Stability against breakup of a negative biexciton with hole masses 3 and 1 and electron masses 2, 2 and 1.5 in a plane

Five point charges move in a continuous plane, with H = Σ pᵢ²/2mᵢ + Σᵢ<ⱼ qᵢqⱼ/rᵢⱼ and ħ = 1. Particles 1 to 5 have charges +1, −1, −1, −1, +1 and masses 3, 2, 2, 1.5, 1. E is the bottom of the spectrum, at zero total momentum, with identical particles symmetric in space. Labels such as 12 name groups of particles. Is there a bound state, and by how much?

All bounds are rounded outwards (lower ones down, upper ones up). Percentages come from the printed numbers and, except the first trial function's, are rounded down.

By the HVZ theorem the continuum starts at the lowest breakup into two fragments. A trial energy proves binding only against lower bounds on those. A fragment with no attraction counts as 0, and a pair with attraction −g/r and ν = 1/mᵢ + 1/mⱼ has −2g²/ν. Triples are bounded below by a verified local energy (Barta) or by their pairs, and quadruples by a splitting into triples. Upper bounds come from Gaussians or from their own breakups. Rounded outwards:
12, 13: g = 1, ν = 5/6, energy −2.4
14: g = 1, ν = 1, energy −2
25, 35: g = 1, ν = 1.5, energy [−1.3334, −1.3333]
45: g = 1, ν = 5/3, energy −1.2
123: [−2.7020, −2.6795], at least 11% below its pair 12
124, 134: [−2.5202, −2.5001], at least 4.1% below its pair 12
125, 135: [−2.4128, −2.4032], at least 0.13% below its pair 12
145: [−2.0168, −2.0079], at least 0.39% below its pair 14
235: [−1.5287, −1.5181], at least 13% below its pair 25
245, 345: [−1.4554, −1.4442], at least 8.3% below its pair 25
1234: [−3.4088, −2.6795]
1235: [−4.7447, −4.0945]
1245, 1345: [−4.4652, −3.8171]
2345: [−1.9614, −1.5181]

The breakups, up to symmetry, are:
fragments | their charges | energy
1235 + 4 | 0, −1 | [−4.7447, −4.0945]
123 + 45 | −1, 0 | [−3.9020, −3.8795]
245 + 13 | −1, 0 | [−3.8554, −3.8442]
124 + 35 | −1, 0 | [−3.8536, −3.8334]
1245 + 3 | 0, −1 | [−4.4652, −3.8171]
235 + 14 | −1, 0 | [−3.5287, −3.5181]
1234 + 5 | −2, +1 | [−3.4088, −2.6795]
125 + 34 | +1, −2 | [−2.4128, −2.4032]
145 + 23 | +1, −2 | [−2.0168, −2.0079]
2345 + 1 | −2, +1 | [−1.9614, −1.5181]
234 + 15 | −3, +2 | 0
The threshold is in [−4.7447, −4.0945].

A first trial function is exp(−Σ aᵢⱼrᵢⱼ²), with a₁₂ = a₁₃ = 1.0, a₁₄ = 0.011, a₂₅ = a₃₅ = 0.28, a₄₅ = 0.0038 and the rest zero. Its kinetic energy is Σaν ≈ (2 × 1.0 × 5/6 + 0.011 × 1 + 2 × 0.28 × 1.5 + 0.0038 × 5/3) ≈ 2.52. Each ⟨1/r⟩ is √(2π/Ω), where Ω is the pair's resistance in a network of conductances aᵢⱼ: Ω₁₂ = Ω₁₃ = 0.8899, Ω₁₄ = 67.72, Ω₁₅ = 2.271, Ω₂₃ = 1.562, Ω₂₄ = Ω₃₄ = 68.35, Ω₂₅ = Ω₃₅ = 2.167, Ω₄₅ = 68.82. The potential energy is −2 × 2.657 − 0.3046 + 1.663 + 2.006 + 2 × 0.3032 − 2 × 1.703 − 0.3022 ≈ −5.05. The total, about −2.53, is 47% short of −4.7447.

Sums of such Gaussians, symmetrized and with every aᵢⱼ locally optimized as a random search adds terms, under a growing cap on their widths, give in ball arithmetic the upper bounds U. Margins are relative, and rounded down.
Gaussians | U | margin below −4.7447 | below −4.0945 (no proof) | seconds
1 | −2.99 | −37.0% | −27.0% | 0.1
4 | −3.73 | −21.4% | −8.91% | 0.3
12 | −4.14 | −12.8% | 1.11% | 0.9
35 | −4.3225 | −8.90% | 5.56% | 2.3
100 | −4.3744 | −7.81% | 6.83% | 6.0
300 | −4.3844 | −7.60% | 7.08% | 34

The best U is 0.29 below the fragments' own upper bound, but two upper bounds prove nothing. Binding stays unproved until 1235 + 4 and 1245 + 3 can be shown to lie above −4.3844. A separate splitting of H into triples gives E ≥ −6.481, so the binding energy is at most 2.39.

In the last trial state (⟨1/r⟩ is rounded so as to raise the energy, and ⟨r⟩ is uncertified):
pairs | qᵢqⱼ | ⟨1/r⟩ | ⟨r⟩ | ⟨r⟩ of the pair alone
12, 13 | −1 | 3.1266 | 0.738 | 0.417
14 | −1 | 2.0177 | 1.10 | 0.500
15 | +1 | 1.5243 | 1.03 | –
23 | +1 | 1.4416 | 1.08 | –
24, 34 | +1 | 1.1668 | 1.33 | –
25, 35 | −1 | 2.0066 | 0.980 | 0.750
45 | −1 | 1.7839 | 1.13 | 0.833